Stretching zero-point energy of carbonyl bromide

Consider the 3 bonds of carbonyl bromide (SMILES O=C(Br)Br), leaving out all other motion: 1 is C–O (1.169 Å, a = 2.34 Å⁻¹); 2 and 3 are C–Br (1.939 Å, a = 1.67 Å⁻¹). With Δrᵢ a bond's extension and aᵢ its Morse parameter, let xᵢ = aᵢΔrᵢ ∈ ℝ, pᵢ = −i∂/∂xᵢ and yᵢ = 1 − exp(−xᵢ). Wilson's kinetic matrix and B3LYP/def2-TZVPP force constants, rounded and without couplings under 0.4%, give symmetric matrices g and f. In cm⁻¹, H = p·gp + y·fy, with

p·gp = 13.5p₁² + 4.51(p₂² + p₃²) − 6.1(p₁p₂ + p₁p₃) − 3p₂p₃,
y·fy = 69700y₁² + 20300(y₂² + y₃²) + 11000(y₁y₂ + y₁y₃) + 6200y₂y₃.

Bound its lowest eigenvalue E. All claims are about this model, not about experiment.

Bounds, including any figure marked "at least", are rounded outwards (lower ones down, upper ones up); within lower bounds, ε and d·η/2 are rounded up, and the bonds' energies down, while the full N is shrunk slightly. The percentages below come from the printed numbers.

Uncoupled, each bond would be a Morse oscillator with energy √(gᵢᵢfᵢᵢ) − gᵢᵢ/4, in all 966.651 + 2·301.450 = 1569.551. Since |2gᵢⱼpᵢpⱼ| ≤ ε(gᵢᵢpᵢ² + gⱼⱼpⱼ²) for ε = |gᵢⱼ|/√(gᵢᵢgⱼⱼ), and likewise for f, paying for the cross terms leaves the shares (0.218, 0.276, 0.276) of the gᵢᵢ and (0.706, 0.7, 0.7) of the fᵢᵢ. So E ≥ 379.81 + 2·132.68 = 645.17, and with one quantum in bond 2 the next level is at least 908.67.

Completing a square with any vector field F(x) gives p·gp ≥ div F − F·g⁻¹F. Take F = N(y − η) for a matrix N with diagonal d, so that div F = Σdᵢ(1 − yᵢ), and put η = f⁻¹d/2. What remains is a quadratic form, and

E ≥ tr N − d·η/2 whenever f − Nᵀg⁻¹N ⪰ 0.

For N = diag(651.4, 146.7, 146.7) that matrix has the pivots 11700, 6820, 37.0, and E ≥ 944.8 − 1.73. The choice N = √(gf) makes the matrix vanish. Its trace is half the sum of the harmonic frequencies 390.8, 643.0, 1903.8, which before their rounding is at least 1468.81. It has d = (953.03, 257.89, 257.89) and η = (0.00620, 0.00405, 0.00405), whose unrounded values give d·η/2 ≤ 4.00. A rounded version that passes the test exactly is N = [953.02, 2.51, 2.51; −170.86, 257.89, −63.62; −170.86, −63.62, 257.89], which gives 1464.80.

From above, take the product of exp(−bᵢ(1 − mᵢ)xᵢ + bᵢyᵢ), with b = (71.85, 67.09, 67.09) and means ⟨y⟩ = m = (0.00617, 0.00502, 0.00502). Its energy is 783.05 (kinetic) + 783.11 (variances) + 4.51 (m·fm). Ritz's method multiplies it by polynomials in y. Each distance below is to the best opposite bound, 1464.81 or 1465.08, relative to the anharmonic correction 4.00.

method | bound | distance | time
N diagonal | ≥ 943.07 | 13100% | 20 ms
N full (9 entries) | ≥ 1464.81 | 6.8% | 5 ms
degree 0 (1 function) | ≤ 1570.7 | 2650% | 20 ms
degree 2 (10 functions) | ≤ 1479.9 | 377% | 30 ms
degree 4 (35 functions) | ≤ 1467.7 | 72% | 20 ms
degree 6 (84 functions) | ≤ 1465.56 | 19% | 20 ms
degree 8 (165 functions) | ≤ 1465.17 | 9.0% | 30 ms
degree 12 (455 functions) | ≤ 1465.09 | 7.0% | 30 ms
degree 16 (969 functions) | ≤ 1465.08 | 6.8% | 40 ms

Temple's inequality cannot start, since 908.67 is 556 below the trial energy. So 1464.81 ≤ E ≤ 1465.08 for carbonyl bromide, and the uncoupled value is too high by at least 100.

Forcing some entries of N to zero, and maximizing its trace again, shows what the 2 kinds of pair with the largest |NᵢⱼNⱼᵢ| are worth; the loss is the fall in the lower bound. Couplings are relative to the geometric mean of the diagonal, and the correlation of the y's is the Ritz state's.

pairs | bonds | in g | in f | correlation | loss
(2,3) | C–Br, C–Br | −0.333 | 0.153 | −0.310 | 110
(1,2) (1,3) | C–O, C–Br | −0.391 | 0.146 | −0.227 | 340

Gaps and ratios use the printed bounds unless stated. Intermediate decimals and uncertified values are each rounded from full precision. The final lower bound is that of the full N, kept to eight decimals. The rounded N that is printed proves less.